Partition function of an Ising antiferromagnet on a 2×5 patch of the triangular lattice

Spins σ = ±1 on sites a to j have H = −ΣJσσ′ over 17 bonds.
J = −1: ab, af, ag, bc, bg, bh, ch, ci, de, gh
J = −2: cd, di, dj, ej, fg, hi, ij
Bound ln Z at kT = 2.

Bounds are rounded outwards (lower ones down, upper ones up), and the gaps between them come from the printed numbers.

As a trial state, keep only the tree ab, bc, bg, cd, ej, fg, gh, hi, ij. Correlations multiply along it, with t₁ = tanh(1/2) = 0.4621 and t₂ = tanh(1) = 0.7616, so the other bonds' J⟨σσ⟩ are: af via bg, t₁²t₂; ag via b, −t₁²; bh via g, −t₁²; ch via bg, t₁³; ci via bgh, −t₁³t₂; de via cbghij, t₁³t₂⁴; di via cbgh, 2t₁³t₂²; dj via cbghi, −2t₁³t₂³. Gibbs–Bogoliubov adds (−2t₁² + t₁³ + t₁²t₂ − t₁³t₂ + 2t₁³t₂² − 2t₁³t₂³ + t₁³t₂⁴)/T to 10 ln 2 + 4 ln cosh(1/2) + 5 ln cosh(1), so ln Z ≥ 9.490. Retuning the tree's correlations gives 9.512, with bg moving most, to −0.33.

If a random tree contains each bond with probability ρ, then H is the mean of tree models with couplings J/ρ, and convexity bounds ln Z from above. With the two trees
ab, bc, bg, cd, ch, de, dj, fg, ij
af, ag, bh, ci, di, dj, ej, gh, hi
equally likely, ln Z ≤ 10 ln 2 + 6 ln cosh(1) + 3 ln cosh(2) ≤ 13.510. Weighting all spanning trees by Π|J| makes ρ = |J| times the effective resistance: it runs from about 0.32 on ci to about 0.76 on fg. The unrounded values give 13.415.

Any n sites can hold Σρ ≤ n − 1, and within that limit the best ρ evens out |J|/ρ. Taking the densest part each time, and then contracting it, gives the bonds among c, d, e, h, i, j, with Σ|J| = 15 for five tree bonds; then the rest, with Σ|J| = 9 for four tree bonds. So ln Z ≤ 10 ln 2 + 5 ln cosh(3/2) + 4 ln cosh(9/8) ≤ 13.337, whatever the signs.

Splitting Z by the relative signs of some spins merges them into one, which feels the sum of their fields. Each line bounds one branch's ln Z with its own best ρ, after any constant ΣJσσ′/T among the merged spins.
d = i: field −3c − e − 2h − 4j; −1 + 9 ln 2 + ln cosh(2) + 3 ln cosh(3/2) + 4 ln cosh(9/8) ≤ 11.2579
d = −i: field −c − e + 2h; 1 + 9 ln 2 + 6 ln cosh(13/12) + ln cosh(1) + ln cosh(1/2) ≤ 10.7841
d = i = c: field −b − e − 3h − 4j; −5/2 + 8 ln 2 + ln cosh(2) + 2 ln cosh(3/2) + 4 ln cosh(9/8) ≤ 8.210
d = i = −c: field b − e − h − 4j; 1/2 + 8 ln 2 + ln cosh(2) + ln cosh(3/2) + 5 ln cosh(1) ≤ 10.395
d = −i = c: field −b − e + h; 1/2 + 8 ln 2 + 6 ln cosh(1) + ln cosh(1/2) ≤ 8.768
d = −i = −c: field b − e + 3h; 3/2 + 8 ln 2 + ln cosh(3/2) + 4 ln cosh(9/8) + ln cosh(1) + ln cosh(1/2) ≤ 10.583
d = i = c = h: field −2b − e − g − 4j; −4 + 7 ln 2 + ln cosh(2) + ln cosh(3/2) + 4 ln cosh(9/8) ≤ 5.161
d = i = c = −h: field −e + g − 4j; −1 + 7 ln 2 + ln cosh(2) + ln cosh(3/2) + 3 ln cosh(1) + ln cosh(1/2) ≤ 7.454
d = i = −c = h: field −e − g − 4j; 7 ln 2 + ln cosh(2) + ln cosh(3/2) + 3 ln cosh(1) + ln cosh(1/2) ≤ 8.454
d = i = −c = −h: field 2b − e + g − 4j; 1 + 7 ln 2 + ln cosh(2) + ln cosh(3/2) + 4 ln cosh(9/8) ≤ 10.161
d = −i = c = h: field −2b − e − g; 1 + 7 ln 2 + 4 ln cosh(9/8) + ln cosh(1) + ln cosh(1/2) ≤ 8.535
d = −i = c = −h: field −e + g; 7 ln 2 + 4 ln cosh(1) + 2 ln cosh(1/2) ≤ 6.828
d = −i = −c = h: field −e − g; 3 + 7 ln 2 + 4 ln cosh(1) + 2 ln cosh(1/2) ≤ 9.828
d = −i = −c = −h: field 2b − e + g; 7 ln 2 + 4 ln cosh(9/8) + ln cosh(1) + ln cosh(1/2) ≤ 7.535
The table sums Z over these branches and those of further splits, giving each its own retuned tree for the lower bound. The spins are picked greedily for the upper bound, in an untimed search. Gaps are relative to ln Z − 10 ln 2, which by enumeration is 2.950.
spins merged | ln Z ≥ | ln Z ≤ | gap | time
di | 9.725 | 11.742 | 68% | 0.08 s
dic | 9.769 | 11.318 | 53% | 0.1 s
dich | 9.805 | 10.984 | 40% | 0.2 s
diche | 9.808 | 10.653 | 29% | 0.4 s
dicheb | 9.828 | 10.409 | 20% | 0.7 s
dichebg | 9.866 | 10.136 | 9.2% | 0.5 s

Of eight rings of 3 bonds, all are frustrated; of seven rings of 4 bonds, none is frustrated. Enumeration gives the levels −14 (×2), −12 (×12), −10 (×36), −8 (×66), … and ln Z = 9.881. Bethe's choice ρ = 1 gives 11.169, which the bounds already show to be too high. At other temperatures, without branching, ln Z is bounded as follows.
T | tree ≥ | exact | reweighted ≤
8 | 7.12 | 7.19 | 7.44
4 | 7.66 | 7.84 | 8.83
1 | 15.25 | 15.50 | 24.75
1/2 | 28.76 | 28.80 | 48.70